Ground state of 6 logarithmic charges on the half-line x > −2 beside 2 fixed charges

6 classical unit charges move on the half-line x > −2, with the pair energy −ln|x − x′|. Each also has the energy U(x) = (1/2)x − (1/2) ln|x + 2| − (3/2) ln|x|, from a uniform field, a charge 1/2 fixed at −2 and a charge 3/2 fixed at 0. Find the lowest energy E₀, and how many charges lie on each side of 0.

Bounds, including the cost of any other n, are rounded outwards (lower ones down, upper ones up). Gaps come from the printed bounds.

With the order fixed, and the number n of charges left of 0, every term is convex, so the energy lies above its tangent plane and a stationary point is that sector's minimum. Following Stieltjes, let y = Π(x − x_i). The force on x_i from the other mobile charges is y″/(2y′), and must equal U′ = 1/2 − (1/2)/(x + 2) − (3/2)/x. So (x² + 2x)y″ + (−x² + 2x + 6)y′ vanishes at all 6 zeros of y, and is a multiple of y. The leading power fixes the factor as −6x + λ, with λ still free.

Moving −6xy to the left leaves a tridiagonal eigenvalue problem for λ:
1 ↦ 6x
x ↦ 5x² + 2x + 6
x² ↦ 4x³ + 6x² + 16x
x³ ↦ 3x⁴ + 12x³ + 30x²
x⁴ ↦ 2x⁵ + 20x⁴ + 48x³
x⁵ ↦ x⁶ + 30x⁵ + 70x⁴
x⁶ ↦ 42x⁶ + 96x⁵
The leading minors of λ minus this matrix, by the three-term recursion, are
λ
λ² − 2λ − 36
λ³ − 8λ² − 104λ + 216
λ⁴ − 20λ³ − 128λ² + 1704λ + 1728
λ⁵ − 40λ⁴ + 128λ³ + 5416λ² − 17376λ − 65664
λ⁶ − 70λ⁵ + 1188λ⁴ + 4376λ³ − 161936λ² + 217056λ + 1728000
λ⁷ − 112λ⁶ + 4032λ⁵ − 41680λ⁴ − 358016λ³ + 6498432λ² − 5720256λ − 66272256

The last has 7 real roots. Each gives a y with a different n, as isolating its zeros in interval arithmetic shows, so every sector is covered. Σx and E use the unrounded zeros.
λ | Σx | zeros | n | E, at least
−10.261 | 52.261 | 1.071, 2.82, 5.365, 8.859, 13.627, 20.52 | 0 | −25.8219
−2.683 | 44.683 | −1.752, 1.869, 4.413, 7.907, 12.675, 19.57 | 1 | −29.0893
4.657 | 37.343 | −1.849, −1.214, 3.297, 6.865, 11.665, 18.578 | 2 | −29.159415
12.992 | 29.008 | −1.895, −1.464, −0.773, 5.429, 10.368, 17.343 | 3 | −26.2145
23.076 | 18.924 | −1.923, −1.609, −1.098, −0.506, 8.43, 15.629 | 4 | −19.9499
35.104 | 6.896 | −1.942, −1.702, −1.307, −0.823, −0.352, 13.022 | 5 | −9.9034
49.115 | −7.115 | −1.955, −1.767, −1.453, −1.053, −0.629, −0.258 | 6 | 4.4630
Each sector attains its E, so −29.159415 ≤ E₀ ≤ −29.159414, with n = 2. Any other n costs at least 0.070 more. For n = 2, y ≈ x⁶ − 37.34x⁵ + 425.2x⁴ − 1303x³ − 2710x² + 8547x + 11012.

Cluster bounds, for comparison. Averaging over all subsets of m charges, E is 30/(m(m − 1)) times the mean energy of a subset in the weaker field tU, with t = (m − 1)/5. The same equation gives a subset's minimum. The last column is the gap per pair, relative to the unit coupling.
m | t | best positions | minimum | factor | lower bound | gap
2 | 1/5 | −1.71, 12.675 | −2.63735 | 15 | −39.561 | 69%
3 | 2/5 | −1.733, 5.072, 15.764 | −6.98994 | 5 | −34.950 | 39%
4 | 3/5 | −1.744, 3.125, 8.605, 17.532 | −12.90341 | 5/2 | −32.259 | 21%
5 | 4/5 | −1.749, 2.306, 5.832, 10.967, 18.713 | −20.28521 | 3/2 | −30.428 | 8.5%